Which of P, Q, G, T1 and T2 are needed: 6 electrons in 5 orbitals of ethenethiol

Ethenethiol (C₂H₄S, SMILES C=CS, with its heavy atoms numbered from the left). Bond lengths in Å: C1–C2 1.32; C2–H6 1.08. We keep 6 electrons in 5 localized RHF/def2-SVP orbitals, and freeze the other 26. Filled in the mean field: 1 = σ(C2–H6), 2 = π(C1–C2), 3 = p(S). Empty: 4 = π*(C1–C2), 5 = σ*(C2–H6).

H = Σ h_pq E_pq + ½ Σ (pq|rs)(E_pq E_rs − δ_qr E_ps), where E_pq = a_p†a_q + b_p†b_q, and a and b annihilate up and down electrons. Our bounds are for this finite model, defined by these rounded integrals, with h_pq = h_qp, (pq|rs) = (qp|rs) = (rs|pq) and all others zero. All energies are in millihartree.
h11 = −2609, h22 = −2021, h33 = −1769, h44 = −1779, h55 = −1690, h15 = −201, h23 = −112, h24 = 286, h34 = 70
(11|11) = 706, (11|22) = 368, (11|33) = 238, (11|44) = 400, (11|55) = 645, (22|22) = 453, (22|33) = 227, (22|44) = 459, (22|55) = 367, (33|33) = 461, (33|44) = 244, (33|55) = 234, (44|44) = 491, (44|55) = 400, (55|55) = 645
(12|12) = 17, (13|13) = 1, (14|14) = 25, (15|15) = 153, (23|23) = 6, (24|24) = 133, (25|25) = 11, (34|34) = 18, (35|35) = 1, (45|45) = 19
(11|15) = 9, (11|23) = 20, (11|24) = −113, (11|34) = −29, (22|15) = 73, (22|23) = 1, (22|24) = 1, (22|34) = −41, (33|15) = 28, (33|23) = 9, (33|24) = −40, (33|34) = 43, (44|15) = 89, (44|23) = 3, (44|24) = −11, (44|34) = −43, (55|15) = −1, (55|23) = 19, (55|24) = −110, (55|34) = −29
(12|13) = 3, (12|14) = −20, (12|25) = 11, (12|35) = 2, (12|45) = −15, (13|14) = −3, (13|25) = 2, (13|45) = −2, (14|25) = −14, (14|35) = −2, (14|45) = 19, (15|23) = 6, (15|24) = −37, (15|34) = −9, (23|24) = −24, (23|34) = −1, (24|34) = −5, (25|35) = 2, (25|45) = −14, (35|45) = −2

We want the energy E of the lowest singlet to within 0.2. In which order should the standard conditions be added, and which make others redundant? The variational 2-RDM (two-electron reduced density matrix) lower bound, or bootstrap, is a semidefinite program. Its unknowns are the one- and two-body moments (expectation values), and it minimizes ⟨H⟩ under conditions that the true state meets. The moments that it finds, the minimizer, need not be those of any state. They can be taken real, and averaged over spin rotations and the changes of orbitals' signs that leave H unchanged. They obey the sum rules ⟨N⟩ = 6, ⟨E_pq N⟩ = 6⟨E_pq⟩ and ⟨S²⟩ = 0, with ⟨b_p†a_q S₊⟩ = 0 since S₊ = Σ a_p†b_p annihilates a singlet. The usual conditions are ⟨O†O⟩ ≥ 0 for every O that removes two electrons (the P condition), adds two (Q) or moves one (G), and each splits into a singlet and a triplet block by the spin of O. We start with Q alone. We leave aside doublet T2, which is by far the largest block. At each step we try several further conditions, and keep the cheapest that meets the target, or else the cheapest that gains at least nine tenths as much as the best.

For orbital 1, say, α1 = a1†a1, β1 = b1†b1, α1′ = 1 − α1, n1 = E11, m1 = 2 − n1, S1 is its spin, and z1, s1 and d1 project on zero, single and double occupation. A configuration lists the number of electrons in each orbital. The upper bound comes from a trial state, here the lowest singlet eigenvector, at −7936.001. Its main configurations, with their weights rounded down, are 22200 95.4%, 20220 3.4%, 02202 0.68%, 11211 0.18%, 21120 0.09%, 00222 0.02%. Numbers are computed in floating point unless they are called proved. Proved bounds are rounded outwards. Unproved energies and gains can be off by 1 in their last digit, as we round them so that they add up. Working uses the printed numbers, an expectation value given without working uses the unrounded moments, and a 0 may be a small number rounded.

Step 1. Q alone gives −8293.497, which leaves a gap of 357.496. We show a few of the moments, rounded, in units of 10⁻³. We mostly pick ones that differ a lot from the trial state's, or that a test below depends on.
moment | meaning | trial state | minimizer
d4 | π*(C1–C2) doubly occupied | 36 | −828
d5 | σ*(C2–H6) doubly occupied | 7 | −980
n4n5 | electrons in π*(C1–C2) times electrons in σ*(C2–H6) | 3 | 1834
S2·S5 | spin correlation of π(C1–C2) and σ*(C2–H6) | 0 | −116
S4·S5 | spin correlation of π*(C1–C2) and σ*(C2–H6) | −1 | −1363
E42 | an electron from π(C1–C2) to π*(C1–C2) | −15 | −520
E51 | an electron from σ(C2–H6) to σ*(C2–H6) | −3 | 107
Against the trial state, the minimizer changes the terms of H that move no electrons by −265.41. Among the others, it saves most on moving an electron from π(C1–C2) to π*(C1–C2) (−119.26).

To find the numbered tests, we scan thousands of simple inequalities at the minimizer, and pick a few that it breaks, favouring short ones with a large estimated gain.

(1) This tests a diagonal element of P on σ*(C2–H6), with u = a5b5.
⟨u†u⟩ = ⟨α5β5⟩ = ⟨d5⟩ = −980, which is impossible. The trial state gives 7.2.

(2) X = n4 − 2 n5 takes integer values, so X² ≥ X.
⟨X⟩ = ⟨n4 − 2 n5⟩ = 172 − 2(20) = 132
⟨X²⟩ = ⟨n4 + 4 n5 + 2 d4 + 8 d5 − 4 n4n5⟩ = 172 + 4(20) + 2(−828) + 8(−980) − 4(1834) = −16580
⟨½X(X − 1)⟩ = ½(−16580) − ½(132) = −8356, which is impossible. The trial state gives 108.

Erdahl's T1 condition is ⟨O†O + OO†⟩ ≥ 0 for any sum O of products of three annihilators. The three-body terms cancel. T2 is like T1, but for products of a creator followed by two annihilators. Doublet or quartet limits O to that spin.
A condition's cost is its number of Lagrange multipliers: one for an equation or inequality, and r(r + 1)/2 for each spin block with r rows, which makes 1000 for P, Q and G. Its least eigenvalue is that of its matrix at the current minimizer, in the moments' units, with a row for each distinct product of operators. Its gain is the rise in the bound when we add it and solve again.
condition | cost | least eigenvalue | gain
singlet P | 120 | −986 | 330.430
triplet P | 55 | 0 | 0.000
singlet G | 325 | −1986 | 352.495
triplet G | 325 | −993 | 331.979
doublet T1 | 820 | −993 | 355.651
quartet T1 | 55 | 0 | 0.000
quartet T2 | 1275 | −993 | 356.017
We keep singlet P, and the gap falls to 27.066.

Step 2.
moment | meaning | trial state | minimizer
z1 | σ(C2–H6) empty | 7 | 28
m1n4 | holes in σ(C2–H6) times electrons in π*(C1–C2) | 4 | 88
m2n5 | holes in π(C1–C2) times electrons in σ*(C2–H6) | 3 | 88
E41E52 | electrons from σ(C2–H6) to π*(C1–C2) and from π(C1–C2) to σ*(C2–H6) | 24 | −333
E51E42 | electrons from σ(C2–H6) to σ*(C2–H6) and from π(C1–C2) to π*(C1–C2) | 58 | 539
With K = n4 + n5 electrons excited, ⟨K(K − 1)⟩/⟨K⟩ would be 1 for double excitations alone. It is 1.02 in the trial state and 2.57 in the minimizer, whose excitations come in larger bunches.

(3) This tests the amplitude for moving a pair from π(C1–C2) to π*(C1–C2) with the G operators u = a1†a5, v = b2†b4 and w = a4†a2.
⟨u†u⟩ = ⟨α1′α5⟩ = ⟨¼ m1n5 − ⅓ S1·S5⟩ = ¼(89) − ⅓(0) = 22.25
⟨v†v⟩ = ⟨β2′β4⟩ = ⟨¼ m2n4 − ⅓ S2·S4⟩ = ¼(131) − ⅓(0) ≈ 33
⟨w†w⟩ = ⟨α2α4′⟩ = ⟨1 − ½ m2 − ½ n4 + ¼ m2n4 − ⅓ S2·S4⟩ = 1000 − ½(66) − ½(68) + ¼(131) − ⅓(0) ≈ 966
⟨u†v⟩ = ⟨a5†b2†b4a1⟩ = ⟨⅙ E21E54 + ⅓ E51E24⟩ = ⅙(−3) + ⅓(6) = 1.5
⟨u†w⟩ = ⟨−a4†a5†a2a1⟩ = ⟨−⅙ E41E52 + ⅙ E51E42⟩ = −⅙(−333) + ⅙(539) ≈ 145
⟨v†w⟩ = ⟨a4†b4†b2a2⟩ = ⟨½ E42²⟩ = ½(−384) = −192
For O = 4u − 4v − w, ⟨O†O⟩ = 16(22.25) + 16(33) + 966 − 32(1.5) − 8(145) + 8(−192) = −894, which is impossible. The trial state gives 200.

(4) The spin of π(C1–C2) can couple to σ(C2–H6) only while that holds one electron, and S1·S2 is −¾ in a singlet and ¼ in a triplet. So S1·S2 ≤ ¼ s1.
⟨¼ s1 − S1·S2⟩ = ¼(−11) − 8 = −10.75, which is impossible. The trial state gives 1.8.

condition | cost | least eigenvalue | gain
triplet P | 55 | 0 | 0.000
singlet G | 325 | −154 | 23.254
triplet G | 325 | −13 | 1.557
doublet T1 | 820 | −66 | 25.270
quartet T1 | 55 | 0 | 0.000
quartet T2 | 1275 | −66 | 26.003
The last addition has cut the gain of triplet G from 331.979 to 1.557. We keep doublet T1, and the gap falls to 1.796.

Step 3. The unit is now 10⁻⁵.
moment | meaning | trial state | minimizer
z3 | p(S) empty | 19 | 55
m2n5 | holes in π(C1–C2) times electrons in σ*(C2–H6) | 311 | 1017
n4n5 | electrons in π*(C1–C2) times electrons in σ*(C2–H6) | 315 | 1031
E51E42 | electrons from σ(C2–H6) to σ*(C2–H6) and from π(C1–C2) to π*(C1–C2) | 5842 | 10626
E53E31 | electrons from p(S) to σ*(C2–H6) and from σ(C2–H6) to p(S) | 0 | −52

(5) This tests the amplitude for moving an electron from π(C1–C2) to p(S) with the T2 operators u = b3†a3b5, v = b3†b1a3 and w = b3†a2b5, writing (u,v) for ⟨u†v + vu†⟩.
(u,u) = ⟨α3β3′β5 + α3′β3β5′⟩ = ⟨½ m3 − z3 − ⅔ S3·S5⟩ = ½(179) − 55 − ⅔(8) ≈ 29.2
(v,v) = ⟨β1α3β3′ + β1′α3′β3⟩ = ⟨½ m3 − z3 − ⅔ S1·S3⟩ = ½(179) − 55 − ⅔(3) = 32.5
(w,w) = ⟨α2β3′β5 + α2′β3β5′⟩ = ⟨½ m2 − ¼ m2m3 − ¼ m2n5 + ¼ m3n5 + ⅓ S2·S3 − ⅓ S2·S5 − ⅓ S3·S5⟩ = ½(7008) − ¼(74) − ¼(1017) + ¼(54) + ⅓(−55) − ⅓(61) − ⅓(8) ≈ 3203
(u,v) = ⟨b5†b1α3′ − b5†b1β3′⟩ = ⟨⅙ E51m3 − ⅓ E53E31⟩ = ⅙(−55) − ⅓(−52) ≈ 8.2
(u,w) = ⟨−a3†a2 + a3†a2β3′ + a3†a2β5⟩ = ⟨−½ E32 + ½ m3E32 + ⅓ E32n5 + ⅙ E52E35⟩ = −½(782) + ½(89) + ⅓(−77) + ⅙(13) = −370
(v,w) = ⟨−a2†b5†b1a3⟩ = ⟨−⅙ E21E53 − ⅓ E51E23⟩ = −⅙(302) − ⅓(−394) = 81
For O = 8u − 3v + w, (O,O) = 64(29.2) + 9(32.5) + 3203 − 48(8.2) + 16(−370) − 6(81) ≈ −1435, which is impossible. The trial state gives 934.

condition | cost | least eigenvalue | gain
triplet P | 55 | 36 | 0.000
singlet G | 325 | −712 | 1.675
triplet G | 325 | −234 | 0.554
quartet T1 | 55 | 0 | 0.000
quartet T2 | 1275 | −233 | 0.775
We keep singlet G, and the gap falls to 0.121.

That meets the target. Have later blocks made earlier ones redundant? We try without each, as long as one of P, Q and G stays whole to keep the moments bounded.
without | cost saved | gap
singlet P | 120 | 0.122
doublet T1 | 820 | 3.812
singlet G | 325 | 1.796
We drop singlet P, the most costly that the target can spare.

without | cost saved | gap
doublet T1 | 820 | 5.001
singlet G | 325 | 1.845
The target needs each of these.

T2′ extends T2 by letting each of its two squares add its own single annihilators, on any of the same orbitals, to O.
We are left with singlet Q, triplet Q, doublet T1 and singlet G, which cost 1320 and leave 0.122. For comparison, P, Q and G leave 1.529, and all nine blocks leave 0.049. Adding all of T2′ to those, at a cost of 10455, would leave 0.004.

For the conditions that we kept, the Lagrange multipliers write H as a constant plus terms with nonnegative expectation values (a sum-of-squares certificate, too long to print). Rounding them and the trial state, checking in exact arithmetic and rounding the result outwards proves −7936.123 ≤ E ≤ −7936.001.
Evaluating the certificate in the trial state shows where the remaining gap is, rounded so as to add up: 0.035 in singlet Q, 0.058 in doublet T1 and 0.029 in singlet G. The other condition has under 0.001.